The ground-state spin of Cu₁₄ as an elongated hexagonal bipyramid

All 14 sites are Cu²⁺ (s = 1/2). H = Σ J Sᵢ·Sⱼ over 30 bonds (model values, cm⁻¹):
J = 30 on 1–2, 1–6, 2–3, 3–4, 4–5, 5–6, 7–8, 7–12, 8–9, 9–10, 10–11, 11–12
J = 20 on 1–13, 2–13, 3–13, 4–13, 5–13, 6–13
J = 10 on 1–7, 2–8, 3–9, 4–10, 5–11, 6–12, 7–14, 8–14, 9–14, 10–14, 11–14, 12–14
Without diagonalizing, which total spin from 0 to 7 has the least energy E(S)? M is the total Sᶻ.

Bounds, including those in the coupled state's steps, are rounded outwards (lower ones down, upper ones up) unless marked “about”. Differences and the percentage come from the printed bounds.

Lieb–Mattis fails on the loop 1–2–13–1, with its 3 antiferromagnetic bonds. A best collinear state turns 2, 4, 6, 7, 9, 11 down and frustrates 1–13, 3–13, 5–13, 8–14, 10–14, 12–14, for an energy −150 + 2×22.5 = −105 and |M| = 1. Others tie with it at |M| = 0.

S(A) sums the spins on the sites A, and a ⊗ b → c gives the sizes of two spins and of their sum. In a coupled state Sᵢ acts as gᵢS(A) (projection theorem), with g = 1 at first. Joining A to B adds the energy K times the product S(A)·S(B), where K = Σ J gᵢgⱼ over the bonds between them:
  Align S(2,6,13) to 3/2: g = 1/3, inner bonds 2×20×0.25 = 10.
  Align S(3,5) to 1: g = 1/2.
  Align S(8,12,14) to 3/2: g = 1/3, inner bonds 2×10×0.25 = 5.
  Align S(9,11) to 1: g = 1/2.
  S₇ with S(8,12,14), 1/2 ⊗ 3/2 → 1: product (2 − 0.75 − 3.75)/2 = −1.25, K = 2×30×(1/3) + 10×(1/3) = 70/3, energy −175/6; g scales by (0.75 − 1.25)/2 = −1/4 and 5/4.
  S₁ with S(2,6,13), 1/2 ⊗ 3/2 → 1: product (2 − 0.75 − 3.75)/2 = −1.25, K = 2×30×(1/3) + 20×(1/3) = 80/3, energy −100/3; g scales by (0.75 − 1.25)/2 = −1/4 and 5/4.
  S(7,8,12,14) with S₁₀, 1 ⊗ 1/2 → 3/2: product (3.75 − 2 − 0.75)/2 = 0.5, K = 10×(5/12) = 25/6, energy 25/12; g scales by (2 + 0.5)/3.75 = 2/3 and 1/3.
  S(7,8,10,12,14) with S(9,11), 3/2 ⊗ 1 → 1/2: product (0.75 − 3.75 − 2)/2 = −2.5, K = 2×30×(5/18)×(1/2) + 2×30×(1/3)×(1/2) + 2×10×(5/18)×(1/2) = 190/9, energy −475/9; g scales by (3.75 − 2.5)/0.75 = 5/3 and −2/3.
  S(1,2,6,13) with S₄, 1 ⊗ 1/2 → 3/2: product (3.75 − 2 − 0.75)/2 = 0.5, K = 20×(5/12) = 25/3, energy 25/6; g scales by (2 + 0.5)/3.75 = 2/3 and 1/3.
  S(1,2,4,6,13) with S(7…12,14), 3/2 ⊗ 1/2 → 1: product (2 − 3.75 − 0.75)/2 = −1.25, K = 10×(−5/18)×(−1/6) + 2×10×(5/18)×(25/54) + 10×(1/3)×(5/9) = 2375/486, energy < −6.108; g scales by (3.75 − 1.25)/2 = 5/4 and −1/4.
  S(1,2,4,6…14) with S(3,5), 1 ⊗ 1 → 0: product (0 − 2 − 2)/2 = −2, K = 2×30×(25/72)×(1/2) + 2×30×(5/12)×(1/2) + 2×10×(1/12)×(1/2) + 2×20×(25/72)×(1/2) = 1105/36, energy −1105/18.
So min E ≤ 10 + 5 − 175/6 − 100/3 + 25/12 − 475/9 + 25/6 − 6.108 − 1105/18 < −161.52, with S = 0. A matrix-product state certifies E(0) ≤ −175.29. Any sector with a lower bound above that is out.

Split H − 60M into solvable pieces and their symmetry images, whose minima add up to a lower bound. M′ is a piece's own M:
  15 S₁·S₂ − 15M′ is least at 1/2 ⊗ 1/2 → 0: 15×(−0.75) − 15×0 = −11.25; likewise S₁·S₆, S₂·S₃, S₃·S₄, S₄·S₅ and S₅·S₆
  17.5 S₇·S₈ − 17.5M′ is least at 1/2 ⊗ 1/2 → 0: 17.5×(−0.75) − 17.5×0 = −13.125; likewise S₇·S₁₂, S₈·S₉, S₉·S₁₀, S₁₀·S₁₁ and S₁₁·S₁₂
  1.25 S₇·S(8,12) is least at 1/2 ⊗ 1 → 1/2: 1.25×(−1) = −1.25; likewise S₈·S(7,9), S₉·S(8,10), S₁₀·S(9,11), S₁₁·S(10,12) and S₁₂·S(7,11)
  5 S(1,2,13)² − 10M′ is least at spin 1/2: 5×0.75 − 10×(1/2) = −1.25; likewise S(1,6,13)², S(2,3,13)², S(3,4,13)², S(4,5,13)² and S(5,6,13)²
  2.5 S(7,8,14)² − 7.5M′ is least at spin 1/2: 2.5×0.75 − 7.5×(1/2) = −1.875; likewise S(7,12,14)², S(8,9,14)², S(9,10,14)², S(10,11,14)² and S(11,12,14)²
  5 S(1,8)·S(2,7) − 5M′ is least at 1 ⊗ 1 → 0: 5×(−2) − 5×0 = −10 [6 images]
Bonds in several pieces get their full J: 15 + 10 + 5 = 30 on 1–2; 2×5 = 10 on 1–7, 7–14; 2×10 = 20 on 1–13; 17.5 + 2×5 + 2×1.25 = 30 on 7–8 (and bonds equivalent by symmetry). The pieces' fields total 2×15 + 2×10 + 2×5 = 60 on 1…6; 2×17.5 + 2×7.5 + 2×5 = 60 on 7…12; 6×10 = 60 on 13; 6×7.5 = 45 on 14. The field missing on single spins costs at most 15×(1/2) = 7.5. Subtract the squares' s(s+1) terms, 101.25. The sum is −6×11.25 − 6×13.125 − 6×1.25 − 6×1.25 − 6×1.875 − 6×10 − 7.5 − 101.25 = −341.25, so at M = S, E(S) ≥ −341.25 + 60S. That reaches −175.29 at S ≈ 2.77, and excludes S ≥ 3.

A moment bound minimizes ⟨H⟩ requiring only ⟨O†O⟩ ≥ 0 for spin polynomials O of a given degree (at degree 3, scalars and vectors on connected sites), and that S² acts as S(S+1) in the moments used. Optimality adds two facts about a sector's lowest state: ⟨[H, Sᵢ·Sⱼ×Sₖ]⟩ = 0, and ⟨[O, [H, O]]⟩ ≥ 0 for O = Σ c Sᵢ·Sⱼ. Certified bounds on E(S) (costs are for S = 0), with a dash where one wasn't run:
S | multiplets | degree 1 (15 moments, <0.1 s) ≥ | degree 2 (313, 0.3 s) ≥ | + optimality (313, 0.6 s) ≥ | + degree 3 (1968, 5 s) ≥ | trial ≤
0 | 429 | −323.44 | −180.20 | −179.54 | −175.84 | −175.29
1 | 1001 | −319.48 | −176.71 | −175.89 | −174.34 | −173.75
2 | 1001 | −303.62 | −155.43 | – | – | –
The spins not listed are already excluded.

Degree 1 removes none; degree 2 removes S = 2; optimality removes none; degree 3 removes S = 1. E(0) is enclosed to 0.55 cm⁻¹ (0.31% of 175.29). So the ground state has S = 0. The lowest level of another spin lies between −174.34 + 175.29 = 0.95 and −173.75 + 175.84 = 2.09 cm⁻¹ higher. In H − hM, no higher spin crosses before h = 0.95 cm⁻¹, about 1.0 T at g = 2 (0.9337 cm⁻¹ per tesla).

Uncertified, symmetrized ⟨Sᵢ·Sⱼ⟩ at S = 0 in the last relaxation (trial state in brackets), for one bond of each symmetry class: −0.43 (−0.43) on 1–2, −0.21 (−0.21) on 1–7, −0.04 (−0.04) on 1–13, −0.43 (−0.43) on 7–8, −0.04 (−0.04) on 7–14.